A Delsarte–Yudin test of orthogonal simplices with 2, 3, 3 and 4 vertices as a ground state of 1/r² on S⁷

N = 12 classical particles lie on the unit sphere in ℝ⁸, and r is the chord between two. The energy E sums 1/r² over all 66 pairs, and E₀ is its minimum. The candidate is the vertices of regular simplices of 2, 3, 3 and 4 points, centred at 0 in mutually orthogonal subspaces.

Bounds are rounded outwards (lower ones down, upper ones up). Unlike other decimals, differences from a bound (also as percentages) use its printed value.

The simplices contain 1 pair with inner product −1, 6 pairs with inner product −1/2 and 6 pairs with inner product −1/3, and the other 53 pairs are orthogonal.

With t = x·y = 1 − r²/2, a pair has f(t) = 1/(2 − 2t). The zonal polynomials of S⁷ are P₁ = t, P₂ = (8t² − 1)/7, P₃ = (10t³ − 3t)/7, … Decimals are calculated from unrounded values, and then rounded.
t | partners n (mean) | f | P₂ | P₃
−1 | 1/6 | 1/4 | 1 | −1
−1/2 | 1 | 1/3 | 1/7 | 1/28
−1/3 | 1 | 3/8 | −1/63 | 17/189
0 | 53/6 | 1/2 | −1/7 | 0
So E/N = ½ Σ n f = 31/12. The candidate's structure factors S_k = 1 + Σ n P_k are S₁ = 0, S₂ = 2/63, S₃ = 725/756, so it's a 1-design. Any configuration's S_k are sums of squares, and for h = Σ c_k P_k,
2E/N = 12c₀ − h(1) + Σ n (f − h) + Σ_(k≥1) c_k S_k.
A bound needs h ≤ f and c₁, c₂, … ≥ 0.

Interpolating f at its own −1, −1/2, −1/2, −1/3, −1/3, 0, 0 gives Newton coefficients 1/4, 1/6, 1/9, 1/12, 1/16, 1/16, 1/16, and h = 13321/23040 + (1291/1920) P₁ + (1439/2304) P₂ + (9/20) P₃ + (7357/30720) P₄ + (11/128) P₅ + (33/2048) P₆. It proves E₀/N ≥ 2.1356, and misses the candidate by (c₂S₂ + c₃S₃ + c₄S₄ + c₅S₅ + c₆S₆)/2 ≈ 0.448.

In an ideal 2-design, the 11 partners would have Σt = −1, Σt² = 1/2. Radau quadrature puts them at −1 and the root of 20t + 1, with weights 0.47, 10.53. The divided differences of f at −1, −1/20, −1/20 are
order 0: 1/4, 10/21, 10/21
order 1: 5/21, 200/441
order 2: 100/441
Newton's products expand as
t + 1 = 1 + P₁
(t + 1)(t + 1/20) = 7/40 + (21/20) P₁ + (7/8) P₂
So h = 19/36 + (10/21) P₁ + (25/126) P₂. The slack f − h = (100/441)(t + 1)(t + 1/20)²/(1 − t) is nonnegative on [−1, 1). Hence E₀/N ≥ (12c₀ − h(1))/2 = (12 × 19/36 − 101/84)/2, and
2.5654 ≤ E₀/N ≤ 2.5834.

These bounds differ by 0.0180, which is 2.5% of the 0.717 saved over random positions. Of the slack, 42.9% comes from t = −1/2, 25.5% from t = −1/3, 14.0% from t = 0 and 17.6% from S₂. The best of 100 numerical descents has the candidate's energy, to 0.01% of the gap, so its optimality is left open here.

Lower degrees give 2.520 (degree 1, contacts at −0.091).